Deep tunnelling of CD₃ in 4-ethylpyridine

The CD₃ group of 4-ethylpyridine (SMILES CCc1ccncc1), with the dihedral C–C–C–C near 90°, turns about its C–C bond. In cm⁻¹, on 2π-periodic functions,

H = −2.72 d²/dφ² + V, V = 1202(1 − cos 3φ)/2 + 8(1 − cos 6φ)/2.

V was fitted to MP2/def2-TZVP energies along a relaxed scan, and F = 2.72 comes from the reduced moment of inertia; the rounded numbers define H.

The ground state, of energy E₀, has period 2π/3. The lowest level whose state gains a phase exp(2πi/3) over that angle lies higher by δ. Bound δ without subtracting two energies. All claims are about this model, not about experiment.

Bounds on E₀, δ and the integrals M and R are rounded outwards (lower ones down, upper ones up), but the tabulated q± and ψ± to the nearest. Ratios, percentages and bounds on δ come from the printed numbers.

Put θ = 3φ, let ψ be the ground state, and write M = ∫ψ² dθ and R = ∫ψ⁻² dθ over one period. Write the other state as fψ, with f(θ + 2π) = exp(2πi/3)f(θ). Then δ = min 24.48∫ψ²|f′|²/∫ψ²|f|². Over any period f changes by √3|f|, so by Cauchy–Schwarz 3|f|² ≤ R∫ψ²|f′|², and δ ≥ 73.44/(MR). Since 4·8 < 1202, V rises all the way from θ = 0 to π, and ψ falls. Now try f = 1 + (exp(2πi/3) − 1)t, with t(θ) = R⁻¹∫₀^θ ψ⁻². It has |f|² = 1 − 3t(1 − t), and ψ²t ≤ θ/R up to π, so ∫ψ²|f|² ≥ M − 3π²/R and δ ≤ 73.44/(MR − 3π²).

A rough E₀ is enough. With c = cos θ, exp(3.4c) has local energy 326.0112 − 517.768c + 274.9888c² ≥ 82.2, which is Barta's lower bound. The state cos^14(θ/2) has ⟨c⟩ = 14/15 and energy 24.48·14²/108 + 1202/30 + 8·29/(15·16) ≈ 44.43 + 40.07 + 0.97. So 82.2 ≤ E₀ ≤ 85.5.

Start at the barrier top with ψ = 1, ψ′ = 0, and follow ψ″ = qψ, q = (V − E₀)/24.48, into the well. By Sturm's comparison a larger q makes ψ larger. On 8 steps of 22.5°, use q₊ = (max V − 82.2)/24.48 or q₋ = (min V − 85.5)/24.48, with values of ψ± at each step's end:

θ | V | q₋ | q₊ | ψ₋ | ψ₊
180° to 157.5° | 1202.0 to 1157.4 | 43.79 | 45.74 | 6.76 | 7.15
157.5° to 135° | 1157.4 to 1030.0 | 38.58 | 43.92 | 79.6 | 97.1
135° to 112.5° | 1030.0 to 837.8 | 30.73 | 38.72 | 743 | 1150
112.5° to 90° | 837.8 to 609.0 | 21.38 | 30.87 | 5020 | 10800
90° to 67.5° | 609.0 to 377.8 | 11.94 | 21.52 | 22600 | 73500
67.5° to 45° | 377.8 to 180.0 | 3.861 | 12.08 | 64200 | 333000
45° to 22.5° | 180.0 to 46.9 | −1.576 | 3.996 | 110000 | 955000
22.5° to 0° | 46.9 to 0.0 | −3.493 | −1.441 | held | 1660000

The first entries are cosh(6.617π/8) and cosh(6.763π/8). ψ₋ is held constant from the step on which it would turn down, since the true ψ keeps rising. Integrating exactly, M ≤ 2∫ψ₊² ≤ 1.78×10¹² and R ≤ 2∫ψ₋⁻² ≤ 0.3024, which already proves δ ≥ 1.36×10⁻¹⁰ cm⁻¹. The table refines the steps, and its starred rows use 85.228 ≤ E₀ ≤ 85.231, from 13 plane waves and a Schur complement.

steps | M | R | δ | upper/lower | time
8 | [1.75×10¹⁰, 1.78×10¹²] | [0.2957, 0.3024] | [1.36×10⁻¹⁰, 1.42×10⁻⁸] | 100 | 1 ms
20 | [7.64×10¹⁰, 5.05×10¹¹] | [0.2958, 0.2976] | [4.88×10⁻¹⁰, 3.25×10⁻⁹] | 6.7 | 2 ms
100 | [1.59×10¹¹, 2.50×10¹¹] | [0.29605, 0.29669] | [9.90×10⁻¹⁰, 1.57×10⁻⁹] | 1.59 | 7 ms
500 | [1.84×10¹¹, 2.17×10¹¹] | [0.29611, 0.29660] | [1.14×10⁻⁹, 1.35×10⁻⁹] | 1.18 | 40 ms
2500 | [1.89×10¹¹, 2.11×10¹¹] | [0.29613, 0.29658] | [1.17×10⁻⁹, 1.32×10⁻⁹] | 1.13 | 200 ms
2500* | [1.910×10¹¹, 1.939×10¹¹] | [0.2965360, 0.2965438] | [1.277×10⁻⁹, 1.297×10⁻⁹] | 1.016 | 200 ms
20000* | [1.9224×10¹¹, 1.9261×10¹¹] | [0.2965392, 0.2965406] | [1.2857×10⁻⁹, 1.2883×10⁻⁹] | 1.0020 | 1.3 s

At 2500 steps the rough E₀ accounts for 87% of ln(upper/lower). In the end E₀ is known to 0.003 cm⁻¹ and δ to 2.6×10⁻¹², or 0.20% of itself; subtraction would need both levels to 14 digits (uncertified, it gives 1.2870×10⁻⁹). Half a tunnelling period of the CD₃ group in 4-ethylpyridine is about 0.013 s. Mathieu's deep-well formula 146.88·√(2/π)·s^(3/4)·exp(−4√s), with s = 1202/24.48 ≈ 49.1013 and the term 8(1 − cos 6φ)/2 ignored, gives 1.46×10⁻⁹, or 1.14 times the lower bound.

Gaps and ratios use the printed bounds unless stated. Intermediate decimals and uncertified values are each rounded from full precision. The final bounds are the row with 20000 steps, and the worked staircase is the first row.